Exactly solvable pieces for the spin-5/2 Heisenberg model on a six-coordinated hexagonal net, J = (1, 3/4, 1/4)

Spins 5/2 sit on an infinite six-coordinated hexagonal net. Its 3D cell has six sites (A1 to A6), and A1(0,0,1) is A1 shifted by (0,0,1) cells. Each cell's 18 bonds form three symmetry classes:
class 1, J₁ = 1: A1–A1(0,0,1), A2–A2(0,0,1), A3–A3(0,0,1), A4–A4(0,0,1), A5–A5(0,0,1), A6–A6(0,0,1) (making chains)
class 2, J₂ = 3/4: A1–A3, A1–A6(0,−1,−1), A2–A4(1,0,1), A2–A5(1,0,−1), A3–A6(0,−1,1), A4–A5 (making chains)
class 3, J₃ = 1/4: A1–A2, A1–A2(0,0,−1), A3–A4, A3–A4(0,0,1), A5–A6, A5–A6(0,0,1) (making chains)
H = Σ J Sᵢ·Sⱼ counts each bond once, with ħ = 1. Bound the ground-state energy per site, e.

Decimal bounds are rounded outwards (lower ones down, upper ones up). Gaps and percentages come from the printed numbers.

Let cₖ be the mean of ⟨S·S⟩ over class k. The classes have 1, 1 and 1 bonds per site, so e = c₁ + (3/4)c₂ + (1/4)c₃. An operator inequality on a small piece, averaged over its symmetry copies, constrains c₁, c₂ and c₃ in any state. Minimizing e under such constraints gives a lower bound. A piece's sites are numbered as listed, and a sum of spins shares its letter with its quantum number.

Single bonds allow −35/4 ≤ c₁, c₂, c₃ ≤ 25/4, so e ≥ −35/2, with the optimum c = (−35/4, −35/4, −35/4).

Stars.
(a) On the four-arm star {A1, A2, A1(0,0,1), A1(0,0,−1), A2(0,0,−1)}, K = S₂+S₃+S₄+S₅ and T = S₁+K give S₁·K = (1/2)T(T+1) − (1/2)K(K+1) − 35/8, with minimum −55/2 at (K, T) = (10, 15/2) (next −25 at (9, 13/2), then −45/2 at (8, 11/2)). Its bonds 1–3, 1–4 (class 1) and 1–2, 1–5 (class 3) give 2c₁ + 2c₃ ≥ −55/2, which the last optimum's −35 violates.
(b) The four-arm star {A1, A3, A1(0,0,1), A1(0,0,−1), A6(0,−1,−1)} has the levels of (a). Its bonds 1–3, 1–4 (class 1) and 1–2, 1–5 (class 2) give 2c₁ + 2c₂ ≥ −55/2, which the last optimum's −35 violates.
By (a) and (b), e = (1/8)(2c₁ + 2c₃) + (3/8)(2c₁ + 2c₂) ≥ −55/16 − 165/16 = −55/4, now at c = (−15/2, −25/4, −25/4).

Simplices.
(c) On the triangle {A1, A2, A2(0,0,−1)}, T = S₁+S₂+S₃ gives S₁·S₂ + S₁·S₃ + S₂·S₃ = (1/2)T(T+1) − 105/8, with minimum −51/4 at T = 1/2 (next −45/4 at 3/2, then −35/4 at 5/2). Its bonds 2–3 (class 1) and 1–2, 1–3 (class 3) give c₁ + 2c₃ ≥ −51/4, which the last optimum's −20 violates.
The new optimum also rests on a piece of an earlier kind.
(d) On the two-arm star {A1, A1(0,0,1), A1(0,0,−1)}, K = S₂+S₃ and T = S₁+K give S₁·K = (1/2)T(T+1) − (1/2)K(K+1) − 35/8, with minimum −15 at (K, T) = (5, 5/2) (next −25/2 at (4, 3/2), then −23/2 at (5, 7/2)). Its two bonds of class 1 give 2c₁ ≥ −15, which the last optimum's −15 just meets.
By (d), (b) and (c), e = (1/16)(2c₁) + (3/8)(2c₁ + 2c₂) + (1/8)(c₁ + 2c₃) ≥ −15/16 − 165/16 − 51/32 = −411/32, now at c = (−15/2, −25/4, −21/8).

Complete multipartite pieces gain nothing, as c = (−15/2, −25/4, −21/8) still satisfies both inequalities kept for these pieces: 2c₁ + 2c₃ ≥ −30, from equal weights on the square {A1, A2, A1(0,0,1), A2(0,0,−1)} (opposite corners first); and 2c₁ + 2c₂ ≥ −30, from equal weights on the square {A1, A3(0,0,1), A3, A1(0,0,1)} (opposite corners first).

Pieces with weighted inner bonds.
(e) On the 5-site piece {A1, A1(0,0,1), A1(0,0,−1), A2, A2(0,0,−1)}, K = S₄+S₅, L = S₂+S₃+K and T = S₁+L give 4S₁·L + 5S₄·S₅ = 2T(T+1) − 2L(L+1) + (5/2)K(K+1) − 245/4, with minimum −435/4 at (K, L, T) = (1, 6, 7/2) and (2, 7, 9/2) (next −415/4 at (0, 5, 5/2) and (3, 8, 11/2)). Its bonds 1–2, 1–3, 4–5 (class 1) and 1–4, 1–5 (class 3), counted with their weights, give 13c₁ + 8c₃ ≥ −435/4, which the last optimum's −237/2 violates.
(f) On the 7-site piece {A1, A3, A1(0,0,1), A1(0,0,−1), A6(0,−1,−1), A2, A2(0,0,−1)}, K = S₆+S₇, L = S₂+S₃+S₄+S₅+K and T = S₁+L give 4S₁·L + 5S₆·S₇ = 2T(T+1) − 2L(L+1) + (5/2)K(K+1) − 245/4, with minimum −635/4 at (K, L, T) = (1, 11, 17/2) and (2, 12, 19/2) (next −615/4 at (0, 10, 15/2) and (3, 13, 21/2)). Its bonds 1–3, 1–4, 6–7 (class 1), 1–2, 1–5 (class 2) and 1–6, 1–7 (class 3), counted with their weights, give 13c₁ + 8c₂ + 8c₃ ≥ −635/4, which the last optimum's −337/2 violates.
By (b), (e) and (f), e = (19/64)(2c₁ + 2c₂) + (3/256)(13c₁ + 8c₃) + (5/256)(13c₁ + 8c₂ + 8c₃) ≥ −1045/128 − 1305/1024 − 3175/1024 = −1605/128, now at c = (−15/2, −25/4, −45/32).

Trial states give upper bounds.
Point the spins in a plane, with A1 at 0°, A2 at 255°, A3 at 220°, A4 at 325°, A5 at 190°, A6 at 290°, and turn them by 0°, 0° and 155° per cell along the three axes. Then c₁ = (25/4)cos 155°, c₂ = (25/6)cos 135° + (25/12)cos 140° and c₃ = (25/8)cos 100° + (25/8)cos 105°, so e ≤ −9.4089.
Put the whole cell up, reversing with each step along the third axis. Then 6 of 6, 4 of 6 and 3 of 6 bonds are antiparallel, so c = (−25/4, −25/12, 0) and e ≤ −125/16 = −7.8125.
On each antiparallel bond of class 1 or 2, with i up and j down, now apply exp(−2iθ SˣᵢSʸⱼ), and write s = sin θ, u = cos θ. These gates commute, and a partner of spin S shortens a site's mean spin by u^(2S). Summing 2S over a site's partners gives m = 15 (A1, A3, A4, A5) and 20 (A2, A6). With g = uᵐ⁻¹, a gated bond's ⟨S·S⟩ is multiplied by gᵢgⱼ + s(gᵢ + gⱼ), and any other's by u^(2S) for each partner that its ends don't share:
  c₁ = −(25/6)u²⁸ − (25/12)u³⁸ − (25/3)su¹⁴ − (25/6)su¹⁹
  c₂ = (25/12)u³⁰ − (25/6)u³³ − (25/6)su¹⁴ − (25/6)su¹⁹
  c₃ = 0
At s = 0.07, c ≈ (−6.6294, −2.4671, 0) and e ≤ −8.4797.

Each row keeps the pieces above it, except in the last column. Gaps run from the exact fractions above to the −9.4089 of the coplanar state, relative to its magnitude.
pieces added | inequalities kept for these pieces (the strongest for each left side) | e ≥ | gap | e ≥ from these and single bonds
single bonds | 6 | −17.5000 | 86% | −17.5000
stars | 16 | −13.7500 | 46% | −13.7500
simplices | 1 | −12.8438 | 37% | −15.8125
complete multipartite pieces | 2 | −12.8438 | 37% | −15.0000
pieces with weighted inner bonds | 156 | −12.5391 | 33% | −13.8716
The last column also rests on:
  5c₁ − 8c₃ ≥ −195/4, from weights 5 (2–3) and −4 (1–2, 1–3) on the triangle {A1, A2, A2(0,0,−1)}
  for simplices, e = (7/8)c₁ + (3/4)c₂ + (1/8)(c₁ + 2c₃) ≥ −245/32 − 105/16 − 51/32 = −253/16
  for complete multipartite pieces, e = (1/8)(2c₁ + 2c₃) + (3/8)(2c₁ + 2c₂) ≥ −15/4 − 45/4 = −15
  for pieces with weighted inner bonds, e = (17/72)c₂ + (19/576)(5c₁ − 8c₃) + (37/576)(13c₁ + 8c₂ + 8c₃) ≥ −595/288 − 1235/768 − 23495/2304 = −3995/288
Of the inequalities kept in all rows together, 166 aren't printed above, as no bound in the table needs them.

So −12.5391 ≤ e ≤ −9.4089. The coplanar state, with c ≈ (−5.6644, −4.5422, −1.3515), leaves slack 7.0868 in (b), 24.3008 in (e) and 37.9632 in (f). Multiplied by 19/64, 3/256 and 5/256, that is 67%, 9% and 24% of the gap of 3.1302. With e ≤ −9.4089, single bonds and the lettered inequalities force −7.500 ≤ c₁ ≤ −1.431; c₂ ≤ −2.076; c₃ ≥ −5.660.

Varying J₃ alone also uses:
  2c₁ + 4c₃ ≥ −47/2, from weights 2 (3–4) and 1 (1–3, 1–4, 2–3, 2–4) on the braced square {A1(0,0,1), A2(0,0,−1), A1, A2}
  12c₁ + 22c₃ ≥ −265/2, from weights 6 (1–2, 1–3, 1–4, 1–5) and 5 (2–3, 4–5) on the bow tie {A1, A2, A1(0,0,1), A1(0,0,−1), A2(0,0,−1)}
  5c₁ + 16c₂ + 16c₃ ≥ −775/4, from weights 8 (1–2, 1–3, 1–4, 1–5) and 5 (4–5) on the 5-site piece {A1, A3, A6(0,−1,−1), A2, A2(0,0,−1)}
  16c₁ + 26c₃ ≥ −335/2, from weights 8 (1–2, 1–3, 1–4, 1–5) and 5 (2–3, 4–5) on the bow tie {A1, A2, A1(0,0,1), A1(0,0,−1), A2(0,0,−1)}
  12c₁ + 12c₂ + 22c₃ ≥ −415/2, from weights 6 (1–2, 1–3, 1–4, 1–5, 1–6, 1–7) and 5 (4–5, 6–7) on the 7-site piece {A1, A3, A6(0,−1,−1), A2, A1(0,0,1), A1(0,0,−1), A2(0,0,−1)}
  16c₁ + 16c₂ + 26c₃ ≥ −535/2, from weights 8 (1–2, 1–3, 1–4, 1–5, 1–6, 1–7) and 5 (4–5, 6–7) on the 7-site piece {A1, A3, A6(0,−1,−1), A2, A1(0,0,1), A1(0,0,−1), A2(0,0,−1)}
The bound is then a broken line:
J₃ | optimal c | e ≥
0 to 2/5 | (−15/2, −25/4, −45/32) | −195/16 − (45/32)J₃
2/5 to 31/32 | (−355/52, −90/13, −95/52) | −625/52 − (95/52)J₃
31/32 to 13/8 | (−85/12, −25/4, −25/12) | −565/48 − (25/12)J₃
13/8 to 11/6 | (−6, −25/4, −11/4) | −171/16 − (11/4)J₃
11/6 to 15/8 | (−13/4, −25/4, −17/4) | −127/16 − (17/4)J₃
15/8 to 2 | (−55/52, −669/104, −139/26) | −2447/416 − (139/26)J₃